Using the spin of an open shell in a 2-RDM bound: 7 electrons in 7 orbitals of the cyclohexadienyl radical with its C4–H10 bond stretched to 2.30 Å

The cyclohexadienyl radical (C₆H₇, SMILES C1=C[CH]C=CC1, with its heavy atoms numbered from the left), with its C4–H10 bond stretched from 1.08 to 2.30 Å. Bond lengths in Å: C1–C2, C4–C5 1.36. We keep 7 electrons in 7 atom-centred combinations of ROHF/6-31G orbitals of the doublet, and freeze the other 36. They are 1 = sp(C4→H10), 2 = s(H10), 3 = p(C1), 4 = p(C2), 5 = p(C4), 6 = p(C5), 7 = p(C3).

H = Σ h_pq E_pq + ½ Σ (pq|rs)(E_pq E_rs − δ_qr E_ps), where E_pq = a_p†a_q + b_p†b_q, and a and b annihilate up and down electrons. Our bounds are for this finite model, defined by these rounded integrals, with h_pq = h_qp, (pq|rs) = (qp|rs) = (rs|pq) and all others zero. All energies are in millihartree.
h11 = −2117, h22 = −1507, h33 = −1505, h44 = −1672, h55 = −2082, h66 = −1692, h77 = −1827, h12 = −57, h34 = −140, h35 = −11, h36 = 23, h37 = −5, h45 = 8, h46 = −12, h47 = −129, h56 = −132, h57 = −127, h67 = −7
(11|11) = 642, (11|22) = 283, (11|33) = 165, (11|44) = 191, (11|55) = 554, (11|66) = 299, (11|77) = 292, (22|22) = 610, (22|33) = 106, (22|44) = 119, (22|55) = 232, (22|66) = 168, (22|77) = 167, (33|33) = 589, (33|44) = 326, (33|55) = 178, (33|66) = 201, (33|77) = 203, (44|44) = 626, (44|55) = 203, (44|66) = 178, (44|77) = 316, (55|55) = 634, (55|66) = 326, (55|77) = 317, (66|66) = 591, (66|77) = 203, (77|77) = 595
(12|12) = 8, (15|15) = 44, (16|16) = 2, (17|17) = 2, (25|25) = 1, (26|26) = 1, (34|34) = 6, (36|36) = 1, (37|37) = 1, (47|47) = 4, (56|56) = 5, (57|57) = 4, (67|67) = 1
(11|12) = −17, (11|34) = −1, (11|35) = −1, (11|36) = −2, (11|37) = 3, (11|47) = −2, (11|56) = −13, (11|57) = −8, (11|67) = 5, (22|12) = −10, (22|36) = −1, (22|37) = 1, (22|47) = −1, (22|56) = −2, (22|57) = −1, (22|67) = 1, (33|12) = −3, (33|34) = −11, (33|36) = −7, (33|37) = 10, (33|45) = 1, (33|46) = 1, (33|47) = −4, (33|57) = 1, (33|67) = 1, (44|12) = −4, (44|34) = −14, (44|36) = −2, (44|37) = 6, (44|46) = −1, (44|47) = −6, (44|57) = −2, (44|67) = 4, (55|12) = −21, (55|34) = −1, (55|35) = −1, (55|36) = −2, (55|37) = 4, (55|47) = −2, (55|56) = −12, (55|57) = −6, (55|67) = 5, (66|12) = −8, (66|35) = 1, (66|36) = −7, (66|37) = 1, (66|45) = 1, (66|56) = −10, (66|57) = −4, (66|67) = 10, (77|12) = −6, (77|34) = −5, (77|35) = −1, (77|37) = 10, (77|46) = −1, (77|47) = −4, (77|56) = −5, (77|57) = −4, (77|67) = 10
(12|56) = 1, (12|57) = 1, (15|16) = −3, (15|17) = −3, (15|25) = −1, (34|37) = −1, (56|67) = −1, (57|67) = −1

How cheaply can we narrow the window on the energy E of the lowest doublet, and how much comes from its spin alone? The variational 2-RDM (two-electron reduced density matrix) lower bound, or bootstrap, is a semidefinite program. Its unknowns are the one- and two-body moments (expectation values), and it minimizes ⟨H⟩ under conditions that the true state meets. The moments that it finds, the minimizer, need not be those of any state. They can be taken real, and averaged over spin rotations and the changes of orbitals' signs that leave H unchanged. For an open shell, averaging over rotations makes the program smaller but the bound weaker. We start with the sum rules ⟨N⟩ = 7, ⟨E_pq N⟩ = 7⟨E_pq⟩ and ⟨S²⟩ = ¾, and with ⟨O†O⟩ ≥ 0 for every O that removes two electrons (the P condition), adds two (Q) or moves one (G). Our plan from the start is to take the state with Sz = S in place of the average over rotations. In the first step we compare that with some cheap conditions, and then we set a target for the gap. At each later step we try further conditions, going on to larger ones, up to a limit, if none gains much. We shortlist them by their results, and from that list keep the cheapest that meets the target, or else the cheapest that gains at least two thirds as much as the best.

For orbital 1, say, α1 = a1†a1, β1 = b1†b1, α1′ = 1 − α1, n1 = E11, q1 = n1 − 1, S1 is its spin, and s1 projects on single occupation. A configuration lists the number of electrons in each orbital. The upper bound comes from a trial state, here the lowest doublet eigenvector, at −8041.17. Its main configurations, with their weights rounded down, are 1111111 31.0%, 1102111 6.0%, 1111021 5.6%, 1111201 5.4%, 1120111 5.3%, 0211111 4.9%. Numbers are computed in floating point unless they are called proved. Proved bounds are rounded outwards. Unproved energies and gains can be off by 1 in their last digit, as we round them so that they add up. Working uses the printed numbers, an expectation value given without working uses the unrounded moments, and a 0 may be a small number rounded.

Step 1. P, Q and G give −8056.06, which leaves a gap of 14.89. We show a few of the moments, rounded, in units of 10⁻³. We mostly pick ones that differ a lot from the trial state's, or that a test below depends on.
moment | meaning | trial state | minimizer
S2·S5 | spin correlation of s(H10) and p(C4) | −44 | −73
S2·S6 | spin correlation of s(H10) and p(C5) | 39 | 68
S2·S7 | spin correlation of s(H10) and p(C3) | 18 | 50
S5·S7 | spin correlation of p(C4) and p(C3) | −174 | −216
S6·S7 | spin correlation of p(C5) and p(C3) | 105 | 91
E74 | an electron from p(C2) to p(C3) | 471 | 480
E75 | an electron from p(C4) to p(C3) | 464 | 486
Against the trial state, the minimizer changes the terms of H that move no electrons by −18.4. Among the others, it saves most on moving an electron from p(C4) to p(C3) (−6.3), then an electron from p(C2) to p(C3) (−2.4).

In this step we search separately for inequalities that involve the total spin, and reserve up to two numbered tests for them, even if other kinds of test promise more. To find the other numbered tests, we scan thousands of simple inequalities and equations at the minimizer, and pick a few that it breaks, favouring short ones with a large estimated gain. For contrast, we sometimes add one that it meets.

(1) While p(C4) holds one electron, the other orbitals have spin 0 or 1, to make ½ in all. Then S5·S = ½(S² + S5² − (S − S5)²) is ¾ or −¼. So S5·S ≥ −¼ s5.
⟨S5·S⟩ = ⟨¾ s5 + S1·S5 + S2·S5 + S3·S5 + S4·S5 + S5·S6 + S5·S7⟩ = ¾(669) + 61 + (−73) + (−45) + 41 + (−409) + (−216) ≈ −139
⟨¼ s5 + S5·S⟩ = ¼(669) + (−139) = 28.25, so it holds. The trial state gives 64.

(2) Let T = S1 + S2, the spin of sp(C4→H10) and s(H10), and R = S − T. They must couple to spin ½, so T·S = ½(S² + T² − R²) is 0 if T² = 0, and otherwise has these ranges: T² = ¾, −¼ to ¾; T² = 2, −½ to 1. So T² − T·S ≥ 0.
⟨T·R⟩ = ⟨S1·S3 + S1·S4 + S1·S5 + S1·S6 + S1·S7 + S2·S3 + S2·S4 + S2·S5 + S2·S6 + S2·S7⟩ = 4 + 5 + 61 + (−34) + (−22) + 25 + (−11) + (−73) + 68 + 50 = 73
With T·S = T² + T·R, ⟨T² − T·S⟩ = ⟨−T·R⟩ = −73, which is impossible. The trial state gives 10.2.

(3) An odd number of electrons in p(C4), p(C5) and p(C3) leaves a net spin. With Y = q5 + q6 + q7 and T = S5 + S6 + S7, Y + 2Tz is odd, so its square is at least 1, and averaging over rotations gives 3Y² + 4T² ≥ 3.
⟨Y²⟩ = ⟨3 − s5 − s6 − s7 + 2 q5q6 + 2 q5q7 + 2 q6q7⟩ = 3000 − 669 − 754 − 770 + 2(−212) + 2(−104) + 2(−11) = 153
⟨T²⟩ = ⟨¾ s5 + ¾ s6 + ¾ s7 + 2 S5·S6 + 2 S5·S7 + 2 S6·S7⟩ = ¾(669) + ¾(754) + ¾(770) + 2(−409) + 2(−216) + 2(91) ≈ 577
⟨3Y² + 4T² − 3⟩ = 3(153) + 4(577) − 3000 = −233, which is impossible. The trial state gives 126.

Erdahl's T2 condition is ⟨O†O + OO†⟩ ≥ 0 for any sum O of products of a creator followed by two annihilators. The three-body terms cancel. Braces limit O to some orbitals. Three sets in braces give the orbitals for each of O's three factors. Doublet or quartet limits O to that spin. We can ask that a few orbitals have a positive reduced density matrix, with only the electron numbers and spins that the other orbitals can complete. Its higher moments are new unknowns, shared with any other condition on those orbitals.
A condition's cost is its number of Lagrange multipliers: one for an equation or inequality, and r(r + 1)/2 for each spin block with r rows, which makes 3724 for P, Q and G. Its least eigenvalue is that of its matrix at the current minimizer, in the moments' units, with a row for each distinct product of operators. Its gain is the rise in the bound when we add it and solve again. A density matrix has a row for each allowed state. Higher moments are chosen to make the least eigenvalue as large as possible, even where kept conditions share them.
Instead of averaging over rotations, we can take the member |ψ⟩ of the multiplet with Sz = S. Its up and down moments are then separate unknowns, the sum rules say that N↑ − 4, N↓ − 3 and S₊ = Σ a_p†b_p annihilate it, and each block has one change in Sz instead of one spin.
To search for good orbitals for a type of condition, we estimate the gains of many choices, solve with up to three of the most promising, and list the best. Other candidates may just take the orbitals of a numbered test. In all we solve with 12 conditions, and list 9.
condition | cost | least eigenvalue | gain
(2) alone | 1 | – | 1.39
(1) for every choice of orbitals | 7 | – | 0.00
(2) for every choice of orbitals | 21 | – | 1.39
density matrix of {5,6,7} | 105 | −0.97 | 1.82
density matrix of {4,5,6,7} | 943 | −0.36 | 4.63
quartet T2 on {3,4,5,6,7} | 1275 | −23 | 4.57
doublet T2 on {1,2,5,6,7}†{1,2}{1,5,6,7} | 2850 | −43 | 2.76
T2 on {3,4,5,6,7}†{4,7}{3,5,6,7} | 3480 | −22 | 4.14
P, Q and G for Sz = S | 10675 | – | 7.15
Taking Sz = S gains most in this table, but we put a low cap on the others' cost. Adding all of T1 instead, as defined below, would gain 9.93 at a cost of 6958. As planned, we take Sz = S from now on, and the gap falls to 7.74. We set a target of 1.

Step 2. The unit is now 10⁻⁴.
moment | meaning | trial state | minimizer
q2 | excess electrons in s(H10) | 522 | 572
α1 − β1 | spin density of sp(C4→H10) | −301 | −186
α7 − β7 | spin density of p(C3) | 5558 | 5293
S1·S3 | spin correlation of sp(C4→H10) and p(C1) | −99 | −326
E75 | an electron from p(C4) to p(C3) | 4641 | 4731

T1 is like T2, but for products of three annihilators. The negative eigenvalues of the whole T1 matrix, over spin orbitals, add up to −4028 in those units, with most weight on products of the orbitals 125 (5%), 156 (4%), 347 (4%) and 567 (4%). Those of T2 add up to −18357, led by 5†56 (2%), 1†12 (2%), 5†57 (1%) and 6†56 (1%).

(4) X = q1 + q2, the electrons in sp(C4→H10) and s(H10) less 2, takes integer values, so X² ≥ X.
⟨X⟩ = ⟨q1 + q2⟩ = −508 + 572 = 64
⟨X²⟩ = ⟨4 − 3 α1 − 3 β1 − 3 α2 − 3 β2 + 2 α1β1 + 2 α1α2 + 2 β1α2 + 2 α1β2 + 2 β1β2 + 2 α2β2⟩ = 40000 − 3(4653) − 3(4839) − 3(5469) − 3(5103) + 2(753) + 2(123) + 2(4090) + 2(3818) + 2(19) + 2(1294) = 2
⟨½X(X − 1)⟩ = ½(2) − ½(64) = −31, which is impossible. The trial state gives 1.9.

(5) In a doublet, the spins of sp(C4→H10) and s(H10) are correlated equally along every axis, since S1·S2 − 3 S1z S2z has spin 2, which can't couple ½ to ½.
⟨S1·S2 − 3 S1z S2z⟩ = ⟨−½ α1α2 + ½ β1α2 + ½ α1β2 − a1†b2†b1a2 − ½ β1β2⟩ = −½(123) + ½(4090) + ½(3818) − 3917 − ½(19) = −34, which is impossible.

T2′ extends T2 by letting each of its two squares add its own single annihilators, on any of the same orbitals, to O. Spin-resolved P, Q and G count only the part of O|ψ⟩ whose spin equals its Sz = M ≥ 0. With O′ = [S₊, O] and O″ = [S₊, O′], its squared norm is ⟨O†O⟩ − ⟨O′†O′⟩/(2M + 2) + ⟨O″†O″⟩/(2(2M + 2)(2M + 3)). The quadrupole sum rules say that all two-body operators of spin 2 have zero expectation in a doublet.
We solve with 17 conditions, and list 11.
condition | cost | least eigenvalue | gain
(4) for every choice of orbitals | 21 | – | 0.13
quadrupole sum rules | 231 | – | 0.36
T1 on {4,5,6,7} | 620 | −39 | 0.71
T2′ on {3,5,6,7}†{2}{1,2} | 832 | −95 | 0.65
T2 on {1,2,5} | 1422 | −49 | 0.18
spin-resolved P | 1456 | −68 | 0.30
spin-resolved Q | 1456 | −68 | 0.23
T2′ on {1,2,5} | 1896 | −67 | 0.66
T1 on {3,4,5,6,7} | 2660 | −94 | 2.88
T2 on {1,2,5,6}†{1,2}{1,2,5,6} | 5112 | −76 | 0.54
spin-resolved G | 6076 | −111 | 1.09
We keep T1 on {3,4,5,6,7}, and the gap falls to 4.86.

Step 3.
moment | meaning | trial state | minimizer
α1 − β1 | spin density of sp(C4→H10) | −301 | −32
α2 − β2 | spin density of s(H10) | 296 | 107
S1·S5 | spin correlation of sp(C4→H10) and p(C4) | 393 | 601
S2·S7 | spin correlation of s(H10) and p(C3) | 184 | 75
E74 | an electron from p(C2) to p(C3) | 4714 | 4742

The negative eigenvalues of T1 add up to −1925, led by 156 (10%), 125 (9%), 256 (5%) and 126 (5%). Those of T2 add up to −8043, led by 1†12 (4%), 2†12 (3%), 1†25 (3%) and 5†12 (3%).

(6) This tests the amplitude for moving two electrons from s(H10) and p(C4) to sp(C4→H10) and p(C5) with the T2 operators u = b5†b1b2, v = a6†a2b2, w = a5†a1b2 and x = a7†a2b2, writing (u,v) for ⟨u†v + vu†⟩.
(u,u) = ⟨β1β2β5′ + β1′β2′β5⟩ = ⟨β5 + β1β2 − β1β5 − β2β5⟩ = 5642 + 17 − 2787 − 2854 = 18
(v,v) = ⟨α2β2α6′ + α2′β2′α6⟩ = ⟨α6 + α2β2 − α2α6 − β2α6⟩ = 6745 + 1298 − 3675 − 3376 = 992
(w,w) = ⟨α1β2α5′ + α1′β2′α5⟩ = ⟨α5 + α1β2 − α1α5 − β2α5⟩ = 4301 + 3946 − 2142 − 2512 = 3593
(x,x) = ⟨α2β2α7′ + α2′β2′α7⟩ = ⟨α7 + α2β2 − α2α7 − β2α7⟩ = 7780 + 1298 − 4154 − 4047 = 877
(u,v) = ⟨a6†b1†b5a2⟩ = 133
(u,w) = ⟨a1†b5†b1a5⟩ = −406
(u,x) = ⟨a7†b1†b5a2⟩ = 72
(v,w) = ⟨−a1†a6†a5a2⟩ = −1682
(v,x) = ⟨a7†a6 − a7†a6α2 − a7†a6β2⟩ = −1316 − (−682) − (−784) = 150
(w,x) = ⟨−a1†a7†a5a2⟩ = −1002
For O = 10u + 5v + 4w + 3x, (O,O) = 100(18) + 25(992) + 16(3593) + 9(877) + 100(133) + 80(−406) + 60(72) + 40(−1682) + 30(150) + 24(−1002) = −9707, which is impossible. The trial state gives 1881.

We solve with 11 conditions, and list 9.
condition | cost | least eigenvalue | gain
(6) with any coefficients | 10 | −67 | 0.28
T2 on {5,6,7}†{2}{1,2} | 168 | −89 | 0.65
quadrupole sum rules | 231 | – | 0.21
T2 on {1,2,5} | 1422 | −68 | 0.34
spin-resolved P | 1456 | −27 | 0.14
spin-resolved Q | 1456 | −74 | 0.07
T2′ on {2,5,6}†{2,5}{1,2,5} | 1812 | −66 | 0.70
T1 on {1,2,5,6,7} | 2660 | −103 | 1.46
spin-resolved G | 6076 | −102 | 0.59
The last addition has raised the gain of T2 on {1,2,5} from 0.18 to 0.34. We keep T1 on {1,2,5,6,7}, and the gap falls to 3.40.

Step 4.
moment | meaning | trial state | minimizer
α1 − β1 | spin density of sp(C4→H10) | −301 | −126
α7 − β7 | spin density of p(C3) | 5558 | 5449
S1·S7 | spin correlation of sp(C4→H10) and p(C3) | −196 | −52
S2·S7 | spin correlation of s(H10) and p(C3) | 184 | 32
E75 | an electron from p(C4) to p(C3) | 4641 | 4695
Against the trial state, the minimizer changes the terms of H that move no electrons by −5.9. Among the others, it saves most on moving an electron from p(C4) to p(C3) (−1.6).

The negative eigenvalues of T1 add up to −1940, led by 125 (6%), 124 (4%), 126 (4%) and 127 (4%). Those of T2 add up to −7968, led by 2†12 (3%), 1†12 (3%), 1†22 (2%) and 2†11 (2%).

(7) In a doublet, the spins of p(C4) and p(C5) are correlated equally along every axis, since 3 S5z S6z − S5·S6 has spin 2, which can't couple ½ to ½.
⟨3 S5z S6z − S5·S6⟩ = ⟨½ α5α6 − ½ β5α6 − ½ α5β6 + a5†b6†b5a6 + ½ β5β6⟩ = ½(1109) − ½(4484) − ½(2021) + 2661 + ½(50) = −12, which is impossible.

We solve with 16 conditions, and list 12. From a long list like this one we also drop some at random, but never the best of all.
condition | cost | least eigenvalue | gain
quadrupole sum rules | 231 | – | 0.29
T1 on {1,2,4,5} | 620 | −21 | 0.01
spin-resolved Q | 1456 | −63 | 0.05
spin-resolved P | 1456 | −43 | 0.10
T2′ on {1,2,3,5,7}†{1,2,5}{1,2,5} | 5210 | −27 | 0.17
spin-resolved G | 6076 | −109 | 0.29
T1 on {1,2,3,5,6,7} | 8610 | −56 | 0.37
T2′ on {3,4,5,7} | 9912 | −28 | 0.22
T2′ on {1,5,6,7}†{1,2,5,6}{1,2,5,6} | 10302 | −57 | 0.44
all of T1 | 23016 | −94 | 0.83
T2′ on {1,2,5,6,7}†{1,2,5,6}{1,2,5,6,7} | 35130 | −105 | 1.43
T2′ on {1,4,5,6,7} | 36960 | −86 | 1.03
The last addition has raised the gain of the quadrupole sum rules from 0.21 to 0.29. We keep T2′ on {1,2,5,6,7}†{1,2,5,6}{1,2,5,6,7}, and the gap falls to 1.97.

Step 5.
moment | meaning | trial state | minimizer
α6 − β6 | spin density of p(C5) | 3554 | 3617
α7 − β7 | spin density of p(C3) | 5558 | 5478
S1·S3 | spin correlation of sp(C4→H10) and p(C1) | −99 | −162
S2·S5 | spin correlation of s(H10) and p(C4) | −439 | −532
E75 | an electron from p(C4) to p(C3) | 4641 | 4701

The negative eigenvalues of T1 add up to −1581, led by 134 (6%), 234 (5%), 256 (4%) and 156 (4%). Those of T2 add up to −6757, led by 2†12 (3%), 1†22 (3%), 2†11 (2%) and 1†12 (2%).

(8) In a doublet, the spins of p(C1) and p(C5) are correlated equally along every axis, since S3·S6 − 3 S3z S6z has spin 2, which can't couple ½ to ½.
⟨S3·S6 − 3 S3z S6z⟩ = ⟨−½ α3α6 + ½ β3α6 + ½ α3β6 − a3†b6†b3a6 − ½ β3β6⟩ = −½(4422) + ½(2191) + ½(2178) − (−400) − ½(843) = −48, which is impossible.

condition | cost | least eigenvalue | gain
quadrupole sum rules | 231 | – | 0.19
spin-resolved P | 1456 | −45 | 0.04
spin-resolved Q | 1456 | −39 | 0.01
spin-resolved G | 6076 | −54 | 0.14
T1 on {1,2,4}{1,2,5,7}{2,3,4,5,6,7} | 12154 | −80 | 0.04
all of T1 | 23016 | −116 | 0.18
T2′ on {1,2}†{1,2,3,4,5,7}{1,2,3,4,5,6,7} | 25062 | −103 | 0.04
T2′ on {1,4,5,6,7} | 36960 | −57 | 0.55
We keep T2′ on {1,4,5,6,7}, and the gap falls to 1.42.

Step 6.
moment | meaning | trial state | minimizer
α2 − β2 | spin density of s(H10) | 296 | 371
α7 − β7 | spin density of p(C3) | 5558 | 5485
S1·S3 | spin correlation of sp(C4→H10) and p(C1) | −99 | −248
S1·S4 | spin correlation of sp(C4→H10) and p(C2) | 54 | 182
E75 | an electron from p(C4) to p(C3) | 4641 | 4679

The negative eigenvalues of T1 add up to −1291, led by 134 (6%), 234 (5%), 124 (4%) and 156 (3%). Those of T2 add up to −5147, led by 1†12 (3%), 2†11 (3%), 1†22 (3%) and 2†12 (3%).

condition | cost | least eigenvalue | gain
quadrupole sum rules | 231 | – | 0.07
spin-resolved P | 1456 | −33 | 0.00
spin-resolved Q | 1456 | −36 | 0.00
spin-resolved G | 6076 | −33 | 0.06
all of T1 | 23016 | −89 | 0.09
T2′ on {1,2,3,4,5,6,7}†{1,2,3}{1,2,4} | 25676 | −125 | 0.00
We keep the quadrupole sum rules, and the gap falls to 1.35.

We stop here, at our limit of six steps.

The bound falls short of the target. All three spin-resolved conditions and the quadrupole sum rules, in place of our additions, would leave 5.81. Leaving out each addition in turn would lose 1.29, 0.02, 0.92, 0.43 and 0.07. For comparison, P, Q and G for Sz = S would leave 2.57 with all of T1 at a cost of 23016, or 0.36 with all of T2′ at a cost of 276276.

For the conditions that we kept, the Lagrange multipliers write H as a constant plus terms with nonnegative expectation values (a sum-of-squares certificate, too long to print). Rounding them and the trial state, checking in exact arithmetic and rounding the result outwards proves −8042.53 ≤ E ≤ −8041.17.
Evaluating the certificate in the trial state shows where the remaining gap is, rounded so as to add up: 0.04 in P, 0.02 in Q, 0.43 in G, 0.33 in T1 on {3,4,5,6,7}, 0.01 in T1 on {1,2,5,6,7}, 0.30 in T2′ on {1,2,5,6,7}†{1,2,5,6}{1,2,5,6,7} and 0.22 in T2′ on {1,4,5,6,7}. The other condition has under 0.01.